Weighted clusters for the spin-1 bilinear-biquadratic model on the J₁–J₂–J₃ simple cubic lattice, J = (−1, −0.3, −0.4), b = 1.5

Spins 1 sit on the infinite J₁–J₂–J₃ simple cubic lattice. Its 3D cell has one site (A), and A(1,0,0) is A shifted by (1,0,0) cells. Each cell's 13 bonds form three symmetry classes:
class 1, J₁ = −1: A–A(1,0,0), A–A(0,1,0), A–A(0,0,1) (first neighbours, making a connected net)
class 2, J₂ = −0.3: A–A(1,1,0), A–A(1,−1,0), A–A(1,0,1), A–A(1,0,−1), A–A(0,1,1), A–A(0,1,−1) (second neighbours, making separate nets)
class 3, J₃ = −0.4: A–A(1,1,1), A–A(1,1,−1), A–A(1,−1,1), A–A(1,−1,−1) (third neighbours, making separate nets)
H = Σ J [Sᵢ·Sⱼ + b (Sᵢ·Sⱼ)²] counts each bond once, with b = 1.5 and ħ = 1. Bound the ground-state energy per site, e.

Bounds are rounded outwards (lower ones down, upper ones up), and a tiny safety margin can shift even round values. Gaps and percentages come from the printed numbers.

Let c₁, c₂, c₃ be the means of ⟨S·S⟩ over each class and q₁, q₂, q₃ those of ⟨(S·S)²⟩ over each class. Then e = −3c₁ − 1.8 c₂ − 1.6 c₃ − 4.5 q₁ − 2.7 q₂ − 2.4 q₃. One bond has S·S = −2, −1, 1 at total spin 0, 1, 2, with levels −4, −0.5, −2.5 in class 1; −1.2, −0.15, −0.75 in class 2; −1.6, −0.2, −1 in class 3. Term by term, e ≥ −3 × 4 − 6 × 1.2 − 4 × 1.6 = −25.6000.

Any state bounds e from above. These repeat a unit along the given cell vectors, perhaps with commuting or disjoint gates on top, so that interval arithmetic can evaluate them on the infinite lattice.
optimized unit | repeated by | e ≤
one unentangled spin | (1,0,0) (0,1,0) (0,0,1) | −19.2 + 10⁻⁶
one 10-site cluster | (2,−1,−1) (1,0,2) (0,2,0) | −19.2288
one 10-site cluster joined by three 3-site gates | (2,−1,0) (1,2,0) (1,0,2) | −19.2404

For Anderson's cluster bound, spread one cell's total couplings, −3 for c₁, −1.8 for c₂, −1.6 for c₃, −4.5 for q₁, −2.7 for q₂ and −2.4 for q₃, over the matching terms in a cluster, to make an operator W. Averaged over its symmetry copies, ⟨W⟩ = e in the ground state, so e ≥ λ for its lowest eigenvalue λ. The weights can be tuned, and other terms added with weights that cancel over equivalent places, since neither changes that average. These are six of 50 clusters tried with tuned weights, each the best trade-off of bound and simplicity in its size range, except V, picked as a weaker contrast:
I, a tetrahedron: A, A(1,0,0), A(0,0,−1), A(1,−1,−1)
II, a 5-site simplex: A, A(1,0,0), A(0,0,−1), A(1,1,0), A(0,1,−1)
III, a triangle with four of its 42 neighbours: A, A(1,0,0), A(0,0,−1), A(1,1,0), A(1,−1,0), A(0,1,−1), A(0,−1,−1)
IV, an 8-site simplex: A, A(1,0,0), A(0,−1,0), A(0,0,−1), A(1,−1,0), A(1,0,−1), A(0,−1,−1), A(1,−1,−1)
V, a class-3 square with four of its 68 neighbours: A, A(1,1,1), A(2,0,0), A(1,1,−1), A(0,1,0), A(1,0,1), A(1,0,−1), A(2,1,0)
VI, a class-1 bond with eight of its 34 neighbours: A, A(1,0,0), A(0,1,0), A(0,−1,0), A(0,0,1), A(0,0,−1), A(1,1,0), A(1,−1,0), A(1,0,1), A(1,0,−1)

The table has certified lower bounds on e, with the number of free weights in brackets. The gap is from a row's best bound to the best trial state's energy, relative to 6.4404, that state's depth below the infinite-temperature energy −12.8.
cluster | sites | bonds by class | equal weights | tuned weights | added pair terms | added four-site terms | gap | seconds
I | 4 | 2+3+1 | −21.3340 | −21.3334 (2) | none free | none free | 32% | 0.1
II | 5 | 4+4+2 | −20.5039 | −20.5020 (6) | none free | −20.5020 (7) | 20% | 0.2
III | 7 | 6+7+4 | −20.1645 | −20.1355 (6) | none free | −20.1355 (7) | 14% | 0.5
IV | 8 | 12+12+4 | −20.1472 | none free | none free | none free | 14% | 0.1
V | 8 | 4+8+8 | −20.5805 | none free | none free | none free | 21% | 0.1
VI | 10 | 13+16+8 | −19.9619 | −19.9411 (6) | none free | not run | 11% | 5
On VI, tuned weights close 2.9% of the gap from −19.9619 and added pair terms none. The 7 sites of III beat the 8 of V by 0.445.

Number the sites of III from 1 to 7. Each row's terms share its weight evenly.
for | terms | equal weight | mean in a ground state of that W | tuned weight
c₁ | 1–2, 1–3 | −1 | −0.308 | 2.96
c₁ | 2–4, 2–5, 3–6, 3–7 | −2 | −0.358 | −5.96
c₂ | 1–4, 1–5, 1–6, 1–7 | −36/35 | −0.285 | −2.37
c₂ | 2–3 | −9/35 | −0.186 | −0.48
c₂ | 4–6, 5–7 | −18/35 | −0.362 | 1.05
c₃ | 2–6, 2–7, 3–4, 3–5 | −1.6 | −0.297 | −1.6
q₁ | 1–2, 1–3 | −1.5 | 2.306 | 2.26
q₁ | 2–4, 2–5, 3–6, 3–7 | −3 | 2.352 | −6.76
q₂ | 1–4, 1–5, 1–6, 1–7 | −54/35 | 2.282 | −2.97
q₂ | 2–3 | −27/70 | 2.185 | −0.78
q₂ | 4–6, 5–7 | −27/35 | 2.361 | 1.05
q₃ | 2–6, 2–7, 3–4, 3–5 | −2.4 | 2.290 | −2.4
Equal weights let q₂ be 2.185 on 2–3 but 2.361 on the equivalent 4–6. Tuning gives these two terms the weights −0.78 and 0.53, and both means become 2.259 in a mixture of the tuned W's lowest states. For total Sᶻ = 0, 1, 2, 3, 4, W's lowest levels are −20.1381, −20.1381, −19.8906, −19.7454, −19.1101, and no other sector goes below the least of them. With these rounded weights, interval Cholesky factorization proves W ≥ −20.1381, so e ≥ −20.1381. The table's −20.1355 comes from a separate certificate, with the weights tuned to seven decimals.

The best lower bound is the table's entry for VI with tuned weights, whose certificate isn't printed. So −19.9411 ≤ e ≤ −19.2404, which is 0.0404 to 0.7411 below the unentangled state's −19.2.
uncertified mean | optimum of cluster VI | best trial state | difference × coefficient in e
c₁ | −0.2471 | −0.0450 | −0.6063
c₂ | −0.1914 | −0.0078 | −0.3305
c₃ | −0.2872 | −0.0039 | −0.4533
q₁ | 2.2433 | 2.0416 | 0.9077
q₂ | 2.1893 | 2.0038 | 0.5009
q₃ | 2.2835 | 1.9991 | 0.6826
The last column adds up to 0.7011, which differs from cluster VI's gap of 0.7007 owing to rounding.

Retuning cluster III, without added terms, at other values of b gives these bounds, beside some of its uncertified means:
b | e ≥ | q₁ | q₂ | q₃
0 | −6.4001 | 1.00 | 1.00 | 1.00
0.5 | −9.6001 | 1.00 | 1.00 | 1.00
1 | −12.8001 | 1.74 | 1.74 | 1.74
2 | −27.4933 | 2.34 | 2.24 | 2.30
2.5 | −34.8606 | 2.34 | 2.23 | 2.30
3.5 | −49.6074 | 2.35 | 2.22 | 2.31
Used as a trial state at another b, the original ground state has energy e + (−3q₁ − 1.8 q₂ − 1.6 q₃)(b − 1.5), which can't be below that row's bound. Since e ≤ −19.2404, b = 3.5 gives 3q₁ + 1.8 q₂ + 1.6 q₃ ≤ (−49.6074 + 19.2404)/(−2) ≤ 15.184 and b = 1 gives 3q₁ + 1.8 q₂ + 1.6 q₃ ≥ (−12.8001 + 19.2404)/0.5 ≥ 12.880.